Density-matrix bounds for 1,2-difluoroethane (FCH₂CH₂F) as the C1–C2 bond stretches, (6e, 6o)

The model geometry is C2h, with these bond lengths in Å: C1–F1, C2–F2 1.37; C1–C2 1.53; C1–H1, C1–H2, C2–H3, C2–H4 1.09. Angles: F1–C1–C2 109°, H1–C1–C2 111°. Dihedrals: H1–C1–C2–F2 −62°, F1–C1–C2–F2 180°. From there C1–C2 is set to r = 1.3, 1.53, 1.8, 2.2, 2.6, 3.1 and 3.8 Å, the pieces moving rigidly. At each point H is the Coulomb Hamiltonian of 6 electrons in the 6 natural orbitals of a ¹Ag CASSCF/6-31G solution, with 14 inner orbitals (5 ag, 2 bg, 2 au, 5 bu) kept full. This finite model is defined by its integrals in double precision, and its lower bounds say nothing about the continuum.

Orbitals at 1.53 Å (C2h labels; main atomic weights):
1 (ag): σ(C1–C2); C 2p 69%, C 2s 20%
2 (bu): σ(C–F); F 2p 67%, C 2p 26%
3 (ag): σ(C–F); F 2p 66%, C 2p 32%
4 (bu): σ*(C–F); C 2p 40%, F 2p 26%
5 (ag): σ*(C–F); C 2p 51%, F 2p 21%
6 (bu): σ*(C1–C2); C 2p 74%, C 2s 19%

E(r) is H's lowest singlet eigenvalue, in millihartree (mEh) from −276.835 hartree. The correlation energy will mean its depth below the restricted Hartree–Fock solution of H that is reached from Φ, the closed-shell determinant of these orbitals with most weight in that state. How do the lower bounds hold up along this path, and do MP2 or coupled cluster fall below them?

Energy bounds are rounded outwards (lower ones down, upper ones up), and MP2, CCSD and CCSD(T) energies towards E. The bounds' gaps, and the percentages that follow, come from the printed numbers, and are rounded up where marked ≤.

⟨H⟩ is linear in the one- and two-electron density matrices (the moments), so its minimum under conditions that every state obeys is a lower bound, here certified in interval arithmetic. The minimizing moments are called the optimum. With annihilators a, occupations n = a†a and their total N, ⟨B†B⟩ ≥ 0 for any linear combination B of monomials aa (D), a†a† (Q) or a†a (G). For aaa (T1) or a†aa (T2), the three-electron terms cancel in ⟨B†B + BB†⟩ ≥ 0. The moments are spin-invariant, and obey the sum rules ⟨X(N − 6)⟩ = ⟨XS_z⟩ = 0 for X = 1 or a†a.

Full CI gives the trial state Ψ (¹Ag), which is numerically exact, so the gaps below are the lower bounds' own slack.
r | natural occupations | weight of Φ | correlation energy | E ≤
1.3 Å | 1.99 1.98 1.97 0.03 0.02 0.01 | 0.97 | 64.2 | −25.166
1.53 Å | 1.98 1.98 1.97 0.03 0.02 0.02 | 0.96 | 70.4 | −70.839
1.8 Å | 1.97 1.97 1.96 0.04 0.03 0.02 | 0.95 | 79.5 | −48.290
2.2 Å | 1.97 1.97 1.87 0.13 0.03 0.03 | 0.91 | 98.5 | 7.850
2.6 Å | 1.97 1.97 1.70 0.30 0.03 0.03 | 0.83 | 128 | 49.023
3.1 Å | 1.97 1.97 1.43 0.57 0.03 0.03 | 0.69 | 175 | 72.978
3.8 Å | 1.97 1.97 1.16 0.84 0.03 0.03 | 0.56 | 236 | 81.375

Lower bounds, with each gap as a share of the correlation energy:
r | DQ | DQG | DQG+T1 | DQG+T1+T2
1.3 Å | −90.2 (101%) | −28.11 (4.6%) | −25.498 (0.52%) | −25.185 (0.030%)
1.53 Å | −146.5 (107%) | −73.81 (4.2%) | −71.209 (0.53%) | −70.868 (0.041%)
1.8 Å | −130.2 (103%) | −51.09 (3.5%) | −48.719 (0.54%) | −48.326 (0.045%)
2.2 Å | −116.4 (126%) | 5.35 (2.5%) | 7.340 (0.52%) | 7.818 (0.032%)
2.6 Å | −251 (234%) | 46.70 (1.8%) | 48.556 (0.36%) | 49.004 (0.015%)
3.1 Å | −372 (254%) | 70.95 (1.2%) | 72.728 (0.14%) | 72.972 (0.0034%)
3.8 Å | −505 (248%) | 79.803 (0.67%) | 81.301 (0.031%) | 81.373 (≤ 0.00085%)
mean seconds | 0.04 | 0.07 | 0.1 | 0.6

Next is the DQG optimum, uncertified. An eigenvalue is the least value of a condition's mean square over B with coefficients of norm 1 (– if above −10⁻⁵).
r | DQG gap | largest difference from Ψ's occupations | T1 eigenvalue | T2 eigenvalue | gap closed by T1
1.3 Å | 2.944 | 0.0017 | −0.0018 | −0.0026 | 89%
1.53 Å | 2.971 | 0.0027 | −0.0025 | −0.0038 | 88%
1.8 Å | 2.80 | 0.0029 | −0.0029 | −0.0047 | 85%
2.2 Å | 2.50 | 0.0021 | −0.0032 | −0.0053 | 80%
2.6 Å | 2.323 | 0.0016 | −0.0037 | −0.0061 | 80%
3.1 Å | 2.028 | 0.0044 | −0.0042 | −0.0064 | 88%
3.8 Å | 1.572 | 0.0056 | −0.0058 | −0.0088 | 95%

At 1.53 Å, where the DQG gap is largest in mEh, Ψ has the leading weights |222000⟩ 0.965, |211110⟩ 0.011, |022002⟩ 0.0053 (digits are occupations of that point's natural orbitals, in order). The DQG optimum violates T1, for example on orbitals 1 [σ(C1–C2)], 2, 3 [σ(C–F)] and 4, 5 [σ*(C–F)]. Take B₁ = a₄↓a₂↑a₁↑ and B₂ = a₅↓a₃↑a₁↑ (braces are anticommutators).
rounded mean of | Ψ | DQG
{B₁†, B₁} = n₁↑n₂↑n₄↓ + (1−n₁↑)(1−n₂↑)(1−n₄↓) = 1 − n₁↑ − n₂↑ − n₄↓ + n₁↑n₂↑ + n₁↑n₄↓ + n₂↑n₄↓ | 0.0068 | 0.0054
{B₂†, B₂} = n₁↑n₃↑n₅↓ + (1−n₁↑)(1−n₃↑)(1−n₅↓) | 0.0056 | 0.0052
{B₁†, B₂} = [n₁↑ + (1−n₁↑)]a†₂↑a†₄↓a₅↓a₃↑ = a†₂↑a†₄↓a₅↓a₃↑ | 0.0060 | 0.0060
In the last column the cross term's size exceeds the Cauchy–Schwarz limit √(0.0054×0.0052) = 0.0053. For B = B₁ − B₂, ⟨B†B + BB†⟩ = 0.0054 + 0.0052 − 2×0.0060 = −0.0014, against 0.0004 in Ψ. Alone, this 2×2 block gives E ≥ −73.74, closing 2.4% of the gap.

That optimum also violates T2, for example on orbitals 1 [σ(C1–C2)] and 2, 3 [σ(C–F)]. Take B₁ = a†₂↓a₃↑a₁↑ and B₂ = a†₃↓a₂↑a₁↑.
rounded mean of | Ψ | DQG
{B₁†, B₁} = n₁↑(1−n₂↓)n₃↑ + (1−n₁↑)n₂↓(1−n₃↑) = n₂↓ − n₁↑n₂↓ + n₁↑n₃↑ − n₂↓n₃↑ | 0.0058 | 0.0061
{B₂†, B₂} = n₁↑n₂↑(1−n₃↓) + (1−n₁↑)(1−n₂↑)n₃↓ | 0.0067 | 0.0055
{B₁†, B₂} = −[n₁↑ + (1−n₁↑)]a†₃↑a†₃↓a₂↓a₂↑ = −a†₃↑a†₃↓a₂↓a₂↑ | −0.0060 | −0.0064
In the last column the cross term's size exceeds the Cauchy–Schwarz limit √(0.0061×0.0055) = 0.0058. For B = B₁ + B₂, ⟨B†B + BB†⟩ = 0.0061 + 0.0055 − 2×0.0064 = −0.0012, against 0.0005 in Ψ. Alone, this 2×2 block gives E ≥ −73.79, closing 0.7% of the gap.

At 3.8 Å, Ψ has the leading weights |222000⟩ 0.563, |220200⟩ 0.410, |112011⟩ 0.0069. The DQG optimum violates T2, for example on orbitals 3 [σ(C1–C2)], 4 [σ*(C1–C2)] and 5, 6 [σ*(C–F)]. Take B₁ = a†₆↓a₅↑a₃↑, B₂ = a†₅↓a₆↑a₃↑ and B₃ = a†₃↓a₄↑a₃↑.
rounded mean of | Ψ | DQG
{B₁†, B₁} = n₃↑n₅↑(1−n₆↓) + (1−n₃↑)(1−n₅↑)n₆↓ = n₆↓ + n₃↑n₅↑ − n₃↑n₆↓ − n₅↑n₆↓ | 0.0063 | 0.0076
{B₂†, B₂} = n₃↑(1−n₅↓)n₆↑ + (1−n₃↑)n₅↓(1−n₆↑) | 0.0063 | 0.0050
{B₃†, B₃} = n₃↑(1−n₃↓)n₄↑ + (1−n₃↑)n₃↓(1−n₄↑) | 0.0009 | 0.0000
{B₁†, B₂} = −[n₃↑ + (1−n₃↑)]a†₅↑a†₅↓a₆↓a₆↑ = −a†₅↑a†₅↓a₆↓a₆↑ | −0.0060 | −0.0059
{B₁†, B₃} = [n₃↑ + (1−n₃↑)]a†₃↓a†₅↑a₆↓a₄↑ = a†₃↓a†₅↑a₆↓a₄↑ | −0.0001 | −0.0026
{B₂†, B₃} = [n₃↑ + (1−n₃↑)]a†₃↓a†₆↑a₅↓a₄↑ = a†₃↓a†₆↑a₅↓a₄↑ | −0.0001 | −0.0024
For B = B₁ + B₂ + B₃, the last column gives ⟨B†B + BB†⟩ = 0.0076 + 0.0050 + 0.0000 − 2×0.0059 − 2×0.0026 − 2×0.0024 = −0.0092, against 0.0011 in Ψ. Alone, this 3×3 block, the better of two tried, gives E ≥ 80.073, closing 17% of the gap.

MP2, CCSD (iterated from the CISD amplitudes) and CCSD(T) are floating-point values for the same H, on the restricted Hartree–Fock solution that Φ relaxes to. A value below a lower bound is marked with the first rung that shows it. Unmarked values lie above E.
r | HOMO–LUMO gap (hartree) | MP2 | CCSD | CCSD(T)
1.3 Å | 1.25 | −5.9 | −25.048 | −25.141
1.53 Å | 1.22 | −49.2 | −70.702 | −70.811
1.8 Å | 0.93 | −22.4 | −48.114 | −48.259
2.2 Å | 0.61 | 44.0 | 8.11 | 7.882
2.6 Å | 0.43 | 101.5 | 49.44 | 49.030
3.1 Å | 0.30 | 147.8 | 73.61 | 72.856 < DQG+T1+T2
3.8 Å | 0.20 | 162.5 | 82.23 | 80.94 < DQG+T1
CCSD(T) is below this H's exact energy at 3.1 Å and 3.8 Å, at 3.8 Å by at least 81.373 − 80.94 = 0.433 mEh (0.18% of the correlation energy).

One point's lower bound and another's upper bound enclose E(3.8 Å) − E(1.53 Å), which the trial energies put at 152.214.
conditions | at least | at most | width over that
DQG | 79.803 − (−70.839) = 150.642 | 81.375 − (−73.81) = 155.185 | 3.0%
DQG+T1 | 81.301 − (−70.839) = 152.14 | 81.375 − (−71.209) = 152.584 | 0.29%
DQG+T1+T2 | 81.373 − (−70.839) = 152.212 | 81.375 − (−70.868) = 152.243 | 0.020%
DQG proves that 1.53 Å is the lowest of these points in this orbital space, whereas DQ cannot rule out 1.3 Å, 1.8 Å, 2.2 Å, 2.6 Å, 3.1 Å or 3.8 Å.